Ground-state bootstrap of three planar rotors with cosine coupling

The angles φⱼ have period 2π, and nⱼ = −i ∂/∂φⱼ has no cut-off. H = n₁² + n₂² + n₃² + V, with
  V = 2 cos 2φ₁ + 4 cos(φ₁ − φ₃) + cos(φ₁ − φ₂) + 2 cos 2φ₂ − 2 cos(φ₂ + φ₃) + 2 cos 2φ₃.
Bound the ground energy E₀ on both sides.

Bounds are rounded outwards (lower ones down, upper ones up). Gaps and growth factors come from the printed numbers.

The ground state is invariant under (φ₁, φ₂, φ₃) → (−φ₁, −φ₂, −φ₃) and (φ₁, φ₂, φ₃) → (φ₁ + π, φ₂ + π, φ₃ + π). For an angle θ, write i[H, θ] = 2κm with [θ, m] = i, and V′ = i[m, V]. The stationarity of m sin tθ is the recursion 2κt⟨m cos tθ m⟩ = ⟨V′ sin tθ⟩ − ½κt³⟨cos tθ⟩. For instance, at t = 1:
  θ = 2φ₁: κ = 4, m = 0.5n₁, V′ = −2 sin 2φ₁ − 2 sin(φ₁ − φ₃) − 0.5 sin(φ₁ − φ₂)
    ⟨m cos θ m⟩ = (−4 − 8⟨cos 2φ₁⟩ − ⟨cos(φ₁ + φ₂)⟩ − 4⟨cos(φ₁ + φ₃)⟩ + 4⟨cos 4φ₁⟩ + 4⟨cos(3φ₁ − φ₃)⟩ + ⟨cos(3φ₁ − φ₂)⟩)/32
  θ = φ₁ − φ₃: κ = 2, m = 0.5n₁ − 0.5n₃, V′ = −2 sin 2φ₁ − 4 sin(φ₁ − φ₃) − 0.5 sin(φ₁ − φ₂) − sin(φ₂ + φ₃) + 2 sin 2φ₃
    ⟨m cos θ m⟩ = (−8 + 2⟨cos(φ₁ + φ₂)⟩ − 8⟨cos(φ₁ + φ₃)⟩ − 4⟨cos(φ₁ − φ₃)⟩ − ⟨cos(φ₂ − φ₃)⟩ + 4⟨cos(3φ₁ − φ₃)⟩ + 8⟨cos(2φ₁ − 2φ₃)⟩ + ⟨cos(2φ₁ − φ₂ − φ₃)⟩ + 4⟨cos(φ₁ − 3φ₃)⟩ − 2⟨cos(φ₁ − φ₂ − 2φ₃)⟩)/16
  θ = φ₁ − φ₂: κ = 2, m = 0.5n₁ − 0.5n₂, V′ = −2 sin 2φ₁ − 2 sin(φ₁ − φ₃) − sin(φ₁ − φ₂) + 2 sin 2φ₂ − sin(φ₂ + φ₃)
    ⟨m cos θ m⟩ = −0.125 − 0.5⟨cos(φ₁ + φ₂)⟩ + 0.125⟨cos(φ₁ + φ₃)⟩ − 0.25⟨cos(φ₁ − φ₂)⟩ − 0.25⟨cos(φ₂ − φ₃)⟩ + 0.25⟨cos(3φ₁ − φ₂)⟩ + 0.25⟨cos(2φ₁ − φ₂ − φ₃)⟩ + 0.125⟨cos(2φ₁ − 2φ₂)⟩ − 0.125⟨cos(φ₁ − 2φ₂ − φ₃)⟩ + 0.25⟨cos(φ₁ − 3φ₂)⟩

For a real periodic F, H is the local energy ε = (H exp F)/exp F plus a positive form in the operators ∂ⱼ − ∂ⱼF. Take
  F = −0.38 cos 2φ₁ − 0.5 cos(φ₁ − φ₃) − 0.18 cos(φ₁ − φ₂) − 0.37 cos 2φ₂ + 0.28 cos(φ₂ + φ₃) − 0.36 cos 2φ₃
  ∂₁F = 0.76 sin 2φ₁ + 0.5 sin(φ₁ − φ₃) + 0.18 sin(φ₁ − φ₂)
  ∂₂F = −0.18 sin(φ₁ − φ₂) + 0.74 sin 2φ₂ − 0.28 sin(φ₂ + φ₃)
  ∂₃F = −0.5 sin(φ₁ − φ₃) − 0.28 sin(φ₂ + φ₃) + 0.72 sin 2φ₃
  ε = −1.1826 + 0.48 cos 2φ₁ − 0.13 cos(φ₁ + φ₂) − 0.6896 cos(φ₁ + φ₃) + 3 cos(φ₁ − φ₃) + 0.64 cos(φ₁ − φ₂) + 0.52 cos 2φ₂ − 1.44 cos(φ₂ + φ₃) + 0.3188 cos(φ₂ − φ₃) + 0.56 cos 2φ₃ + 0.2888 cos 4φ₁ + 0.38 cos(3φ₁ − φ₃) + 0.1368 cos(3φ₁ − φ₂) + 0.25 cos(2φ₁ − 2φ₃) + 0.09 cos(2φ₁ − φ₂ − φ₃) + 0.0324 cos(2φ₁ − 2φ₂) + 0.36 cos(φ₁ − 3φ₃) − 0.14 cos(φ₁ − φ₂ − 2φ₃) − 0.0504 cos(φ₁ − 2φ₂ − φ₃) + 0.1332 cos(φ₁ − 3φ₂) + 0.2738 cos 4φ₂ − 0.2072 cos(3φ₂ + φ₃) + 0.0784 cos(2φ₂ + 2φ₃) − 0.2016 cos(φ₂ + 3φ₃) + 0.2592 cos 4φ₃
A sum of squares proves ε ≥ −5.9, so E₀ ≥ −5.9.

At level L, an operator O combines products of up to L of V's exponentials, and of up to L − 1 with one nⱼ. Every state has ⟨O†O⟩ ≥ 0, and the ground state is stationary and has ⟨O†[H, O]⟩ ≥ 0 too. The least and greatest ⟨H⟩ that they allow bound E₀, by exactly checked semidefinite duals. The gap is from the lower bound to the best trial energy, relative to the energy gained from V, −E₀ ≈ 4.75.

L | operators | lower, from ⟨O†O⟩ alone | lower | upper | gap | seconds
1 | 16 | −5.42 | −5.26 | none | 0.11 | 0.1
2 | 100 | −4.779 | −4.761 | −1.01 | 0.0027 | 56

Trial states give E₀ ≤ −4.61 (a product state) and E₀ ≤ −4.748 (all |nⱼ| ≤ 9). With constraints left out at level 2:

restriction | lower | distance from the best trial energy grows by
no new operator uses φ₁ − φ₂ | −4.767 | ×1.5
no new operator uses φ₂ + φ₃ | −4.769 | ×1.6
no new operator uses 2φ₃ | −4.777 | ×2.2

The constraints bound other means too. The last two columns are uncertified.

mean of | certified at level 2, with ⟨H⟩ ≤ the trial energy | an optimum of ⟨O†O⟩ ≥ 0 at level 1 | product state
cos(φ₁ − φ₂) | [0.627, 0.698] | 0.59 | 0.73
cos(φ₁ − φ₃) | [−0.810, −0.797] | −0.80 | −0.78

The mean of cos(φ₁ − φ₂) is provably positive, so that term is frustrated. Second-order perturbation theory gives −6.75, which is provably too low. The harmonic approximation min V + ½Σω, with min V ≈ −11 and ω ≈ 3.62, 4.58, 5.82, gives −3.99, which is provably too high.